3 + 6 + 2 unequal charges on the sphere S² with the Coulomb repulsion 1/r

11 classical particles lie on the unit sphere in ℝ³: 3 of kind A with charge q = 1, 6 of kind B with charge q = 2 and 2 of kind C with charge q = 3. A pair at chord distance r has the energy qq′ times 1/r. Enclose the lowest total energy E₀.

Bounds are rounded outwards (lower ones down, upper ones up). Unless stated otherwise, gaps come from the printed bounds.

With t = x·y = 1 − r²/2, two unit charges have f(t) = 1/(2 − 2t)^(1/2). The zonal polynomials of S² are P₁ = t, P₂ = (3t² − 1)/2, P₃ = (5t³ − 3t)/2, P₄ = (35t⁴ − 30t² + 3)/8, … By the addition theorem, Σ_ij z_i z_j P_k(t_ij) ≥ 0 for any weights z.

First take z = q. Then any h = Σ c_k P_k ≤ f with c₁, c₂, … ≥ 0 gives E₀ ≥ [441c₀ − 45h(1)]/2, as Σq = 21 and Σq² = 45. That is the Delsarte–Yudin problem for M = 49/5 ≈ 9.8 equal particles. If their low multipoles vanished, a particle's partners would have Σ t^j = M⟨t^j⟩ − 1, with the uniform average ⟨t^j⟩, that is −1, 2.2667, −1, 0.96, −1, … The best h of degree m touches f at the nodes t of their Gauss or Radau rule, with weights w, and proves 22.5 Σ w f. The table uses the unrounded t and w.
m | t (w) | f(t) | lower bound
1 | −0.114 (8.8) | 0.6701 | 132.6
2 | −1 (2.09), 0.162 (6.71) | 0.5000, 0.7726 | 140.16
3 | −0.671 (3.88), 0.326 (4.92) | 0.5471, 0.8611 | 143.08
4 | −1 (0.48), −0.578 (3.67), 0.346 (4.64) | 0.5000, 0.5629, 0.8745 | 143.314

A single h touches f at the same t for all pairs, whatever their charges. Instead give pairs of the kinds a and b their own h_ab = c_ab + Σ G_k[a, b] P_k ≤ f. If the matrices G_k are positive semidefinite, each multipole term T_k = ½ Σ_ij q_i q_j G_k[a_i, a_j] P_k(t_ij) is nonnegative, and E is a constant plus Σ_pairs qq′(f − h_ab) + Σ T_k. A certificate of degree 3, checked in interval arithmetic, is
h_AA = 0.82523 + 0.5605 P₁ + 0.3156 P₂ + 0.1592 P₃
h_AB = 0.82061 + 0.5189 P₁ + 0.2672 P₂ + 0.1081 P₃
h_AC = 0.81184 + 0.4829 P₁ + 0.2265 P₂ + 0.077 P₃
h_BB = 0.81115 + 0.4805 P₁ + 0.2263 P₂ + 0.0735 P₃
h_BC = 0.80011 + 0.4471 P₁ + 0.1918 P₂ + 0.0523 P₃
h_CC = 0.78807 + 0.4161 P₁ + 0.1626 P₂ + 0.0373 P₃
The G_k pass an exact positivity test, with determinants 2.6×10⁻⁹, 7.1×10⁻¹⁰, 8.6×10⁻¹⁰. The constant is qq′c_ab for each pair, less ½q² Σ_k G_k[a, a] for each particle:
E₀ ≥ 3 × 0.82523 + 36 × 0.82061 + 18 × 0.81184 + 60 × 0.81115 + 72 × 0.80011 + 9 × 0.78807 − 1.5 × 1.0353 − 12 × 0.7803 − 9 × 0.616 = 143.53977.

Semidefinite programs give the best certificates. The middle columns are the dual optimum's nearest shell with at least 0.05 partners, as t (partners), and are uncertified.
degree | A around A | A around B | A around C | B around B | B around C | C around C | lower bound | seconds
1 | 0.006 (2) | −0.045 (3) | −0.099 (3) | −0.099 (5) | −0.155 (6) | −0.215 (1) | 132.7 | 0.1
2 | 0.337 (1.52) | 0.263 (2.62) | 0.184 (1.48) | 0.182 (3.54) | 0.095 (4.81) | 0.0003 (1) | 140.39 | 0.2
3 | 0.568 (1.97) | 0.466 (1.14) | 0.353 (2.06) | 0.351 (3.18) | 0.224 (3.3) | 0.083 (0.66) | 143.548 | 0.2
4 | 0.656 (1.53) | 0.527 (0.84) | 0.383 (2.24) | 0.379 (3.07) | 0.223 (3.21) | 0.054 (0.62) | 143.996 | 0.3
5 | 0.651 (0.64) | 0.519 (1.23) | 0.422 (1.91) | 0.368 (2.78) | 0.24 (3.26) | 0.103 (0.48) | 144.029 | 0.4
9 | 0.639 (0.18) | 0.522 (1.43) | 0.419 (1.8) | 0.374 (2.34) | 0.248 (3.8) | −0.788 (1) | 144.0536 | 0.8
16 | 0.641 (0.2) | 0.521 (1.41) | 0.419 (1.82) | 0.374 (2.36) | 0.248 (3.78) | −0.789 (1) | 144.0539 | 1.5

The best of 800 numerical descents (point group C2) has its nearest pairs in these ranges (up to four in a row).
pairs | t (partners) | energy of all such pairs
A around A | −0.15 (1.33), −0.95 (0.67) | 1.82250
A around B | 0.59 to 0.57 (1), 0.5 (0.33), −0.32 to −0.36 (0.67), −0.44 (0.33) | 28.52291
A around C | 0.43 (1), 0.36 (1), −0.54 (1) | 14.33682
B around B | 0.42 to 0.38 (1.67), 0.31 (0.67), −0.3 to −0.34 (1), −0.61 to −0.65 (1) | 43.18854
B around C | 0.25 (2), 0.18 (2), −0.57 (1), −0.78 (1) | 51.44777
C around C | −0.74 (1) | 4.81947
So 144.0539 ≤ E₀ ≤ 144.1381. Relative to the correlation energy (the 53.86 saved over random positions), the gap is 1.5% with a single h of degree 4, and with matrices 21% at degree 1, 7.0% at 2, 1.1% at 3, 0.26% at 4, 0.20% at 5, 0.16% at 9 and 0.16% at 16.

From unrounded values, the last gap comes from f − h on AB pairs (24%), T₅ (13%), f − h on BB pairs (12%), f − h on BC pairs (8%) and other terms, each no larger (43% in all). In the degree-16 certificate, the top eigenvectors of G₁, G₂, …, times the charges, weight a C 2.49, 1.97, 1.31, 0.54, −0.46 times as much as an A, against the charge ratio 3.